Choosing moments to bound the energy of a C₈H₈ non-Kekulé diradical with one pentagon in the Hubbard model

The molecule is C₈H₈, with the SMILES [CH2]C([CH2])=C1C=CC=C1. Its eight carbons, numbered in that order, have one π orbital each, and the eight bonds are 1–2–3, 4–5–6–7–8, 2–4 and 4–8. The Hamiltonian is H = −t Σ hᵢⱼ + U Σ nᵢ↑nᵢ↓, where hᵢⱼ = Σσ (c†ᵢσ cⱼσ + h.c.) hops along a bond. Here t = 1 and U = 6, so energies are in units of t.

E₀ is the lowest energy of this finite lattice model with eight π electrons. Which of 10 families of constraints raise a lower bound on it most cheaply?

Bounds are rounded outwards (lower ones down, upper ones up), and in the table of candidates, shares between 1.5% and 2% are rounded down. Unless stated otherwise, gaps and percentages come from the printed numbers.

The Hückel levels are −2.21051, −1.50467, −0.61803, −0.50428, 0, 1.15538, 1.61803 and 2.06408, so eight free electrons close a shell below a gap of 0.50428, at a total of −9.67. With the interaction, the best determinant found, with Sᶻ = 1, gives E₀ ≤ −2.2938, and a Lanczos vector of spin 1 over 4900 determinants gives E₀ ≤ −3.0736. Their difference, 0.7798, serves as the correlation energy.

A ground state makes the matrix ⟨A†B⟩ positive semidefinite for A, B in any list of operators, and has ⟨A†(Σnᵢ − 8)⟩ = 0, so the least ⟨H⟩ under these conditions is a lower bound. The first list has 1, cᵢσ, nᵢ, nᵢ↑nᵢ↓, cᵢ↑cᵢ↓, the spins Sᵢ and their adjoints. Averaging over spin rotations and the four permutations of the atoms that preserve H leaves 105 unknown moments, and the bound is −9.1243. No state has the optimal moments found. They make atom 2 empty, single and double with probabilities p₀ = 0.000, p₁ = 1.000 and p₂ = 0.000, for which Cauchy–Schwarz limits √(⟨h₁₂⟩² + ⟨h₂₃⟩² + ⟨h₂₄⟩²) to √(8p₁)(√p₀ + √p₂) = 0.00, yet they have √(1.259² + 1.259² + 0.843²) = 1.97.

At atom 2 the equations of motion are
  [c₂↑, H] = −c₁↑ − c₃↑ − c₄↑ + 6n₂↓c₂↑,
  [n₂↓c₂↑, H] = 6n₂↓c₂↑ − (n₂↓c₁↑ − S⁻₂c₁↓ + c†₁↓c₂↑c₂↓) − (n₂↓c₃↑ − S⁻₂c₃↓ + c†₃↓c₂↑c₂↓) − (n₂↓c₄↑ − S⁻₂c₄↓ + c†₄↓c₂↑c₂↓).
They suggest some of these 10 candidates, each taken together with adjoints, spin-rotated images and i ↔ j:
- Hubbard operators: nᵢ↓cᵢ↑ on the 8 atoms
- hops: Σσ c†ᵢσ cⱼσ on the 8 bonds
- spin-flip hops: c†ᵢ↑cⱼ↓ on the 8 bonds
- spin-dressed electrons: Sᶻᵢcⱼ↑ + S⁻ᵢcⱼ↓ on the 8 bonds
- charge-dressed electrons: nᵢcⱼ↑ on the 8 bonds
- pair-dressed holes: c†ⱼ↓cᵢ↑cᵢ↓ on the 8 bonds
- electron triples: cᵢ↑cᵢ↓cⱼ↑ on the 8 bonds
- exchange operators: Sᵢ·Sⱼ on the 8 bonds
- distant spin dressings: Sᶻᵢcₖ↑ + S⁻ᵢcₖ↓ on the 10 pairs i, k two bonds apart
- four-site density matrices: ρ ⪰ 0 on the 13 connected sets of four

Each round tries every candidate left. The table gives the share of the remaining gap that it closes, and in brackets the moments that it adds. Of those that close at least 2% and a third of the round's largest share, the best per added moment is kept. A row ends when its family is kept, and too large means over 3500 moments. Nothing tried in round 6 reaches 2%, so we stop there. Figures for sets whose bounds aren't printed use unrounded values.

candidate | round 1 | round 2 | round 3 | round 4 | round 5 | round 6
Hubbard operators | 82% (39)
hops | 57% (77) | 0% (68) | <0.1% (68) | 0.1% (55) | 0.2% (39) | 0.2% (33)
spin-flip hops | 0% (56) | 0% (47) | 8% (37) | 0.1% (30) | 0.1% (24) | 0.2% (18)
spin-dressed electrons | 0% (98) | 55% (123)
charge-dressed electrons | 68% (98) | 16% (123) | 1.5% (179) | 3% (230)
pair-dressed holes | 54% (89) | 6% (119) | 1% (175) | 1.5% (230) | 8% (286)
electron triples | 0% (75) | 0% (65) | 0% (59) | 0% (59) | 0% (53) | 0.1% (27)
exchange operators | 0% (56) | 0% (56) | 0% (56) | <0.1% (43) | 0% (43) | <0.1% (43)
distant spin dressings | 0% (130) | 25% (155) | 50% (222)
four-site density matrices | too large | too large | too large | too large | too large | too large

round | added | moments | largest block | seconds for the kept set | E₀ ≥ | gap/correlation energy
1 | Hubbard operators | 144 | 10 | 0.06 | −4.1501 | 138%
2 | spin-dressed electrons | 267 | 19 | 0.1 | −3.5558 | 62%
3 | distant spin dressings | 489 | 29 | 0.4 | −3.3161 | 31%
4 | charge-dressed electrons | 719 | 38 | 1.1 | −3.3096 | 30%
5 | pair-dressed holes | 1005 | 47 | 1.8 | −3.2917 | 28%

The spin-dressed electrons work together with the Hubbard operators: they raise the bound by under 0.001 in round 1, but by 0.5943 in round 2. Once the Hubbard operators are in, the gain from charge-dressed electrons falls from 4.094 to 0.175. Leaving one family out of the final set multiplies its gap by 4.0 (Hubbard operators), 2.6 (spin-dressed electrons), 2.1 (distant spin dressings), 1.10 (charge-dressed electrons) and 1.08 (pair-dressed holes).

Here are some uncertified moments of the optima found, beside the symmetry-averaged trial state's. Spin correlations are left out where the energy needn't fix them yet.

moment | round 1 | round 2 | round 5 | trial state
⟨n₂⟩ | 0.999 | 1.000 | 1.000 | 0.998
⟨n₄⟩ | 1.001 | 1.002 | 1.000 | 0.993
⟨n₅⟩ | 1.000 | 1.000 | 1.000 | 1.006
⟨n₆⟩ | 1.000 | 0.999 | 0.999 | 0.999
⟨n₁↑n₁↓⟩ | 0.030 | 0.031 | 0.033 | 0.030
⟨n₂↑n₂↓⟩ | 0.081 | 0.076 | 0.076 | 0.076
⟨n₄↑n₄↓⟩ | 0.074 | 0.074 | 0.072 | 0.060
⟨n₅↑n₅↓⟩ | 0.057 | 0.057 | 0.056 | 0.062
⟨n₆↑n₆↓⟩ | 0.060 | 0.058 | 0.055 | 0.053
⟨h₁₂⟩ | 0.899 | 0.808 | 0.773 | 0.756
⟨h₂₄⟩ | 0.720 | 0.674 | 0.632 | 0.646
⟨h₄₅⟩ | 0.823 | 0.736 | 0.705 | 0.533
⟨h₅₆⟩ | 0.897 | 0.846 | 0.808 | 1.005
⟨h₆₇⟩ | 0.882 | 0.756 | 0.705 | 0.397
⟨S₁·S₂⟩ | – | −0.430 | −0.376 | −0.367
⟨S₂·S₄⟩ | – | −0.321 | −0.228 | −0.259
⟨S₄·S₅⟩ | – | −0.370 | −0.322 | −0.174
⟨S₅·S₆⟩ | – | −0.461 | −0.425 | −0.562
⟨S₆·S₇⟩ | – | −0.389 | −0.341 | −0.070

With the multipliers checked in interval arithmetic, the families kept give −3.2917 ≤ E₀ ≤ −3.0736. For other values of U, here is the bracket with the first list and Hubbard operators, and the share of it that one more family closes. Families that would need 1800 moments or more in the original model are left out.

U | 1 | 2 | 4 | 8 | 16
E₀ ≤ | −7.666 | −6.128 | −4.194 | −2.395 | −1.247
E₀ ≥ | −7.957 | −6.847 | −5.240 | −3.396 | −1.903
hops | 0% | 0% | 0% | 0% | 0%
spin-flip hops | 0% | 0% | 0% | 0% | 0%
spin-dressed electrons | 74% | 59% | 55% | 57% | 61%
charge-dressed electrons | 24% | 13% | 15% | 17% | 14%
pair-dressed holes | 9% | 6% | 6% | 5% | 2%
electron triples | 0% | 0% | 0% | 0% | 0%
exchange operators | 0% | 0% | 0% | 0% | 0%
distant spin dressings | 67% | 41% | 31% | 20% | 10%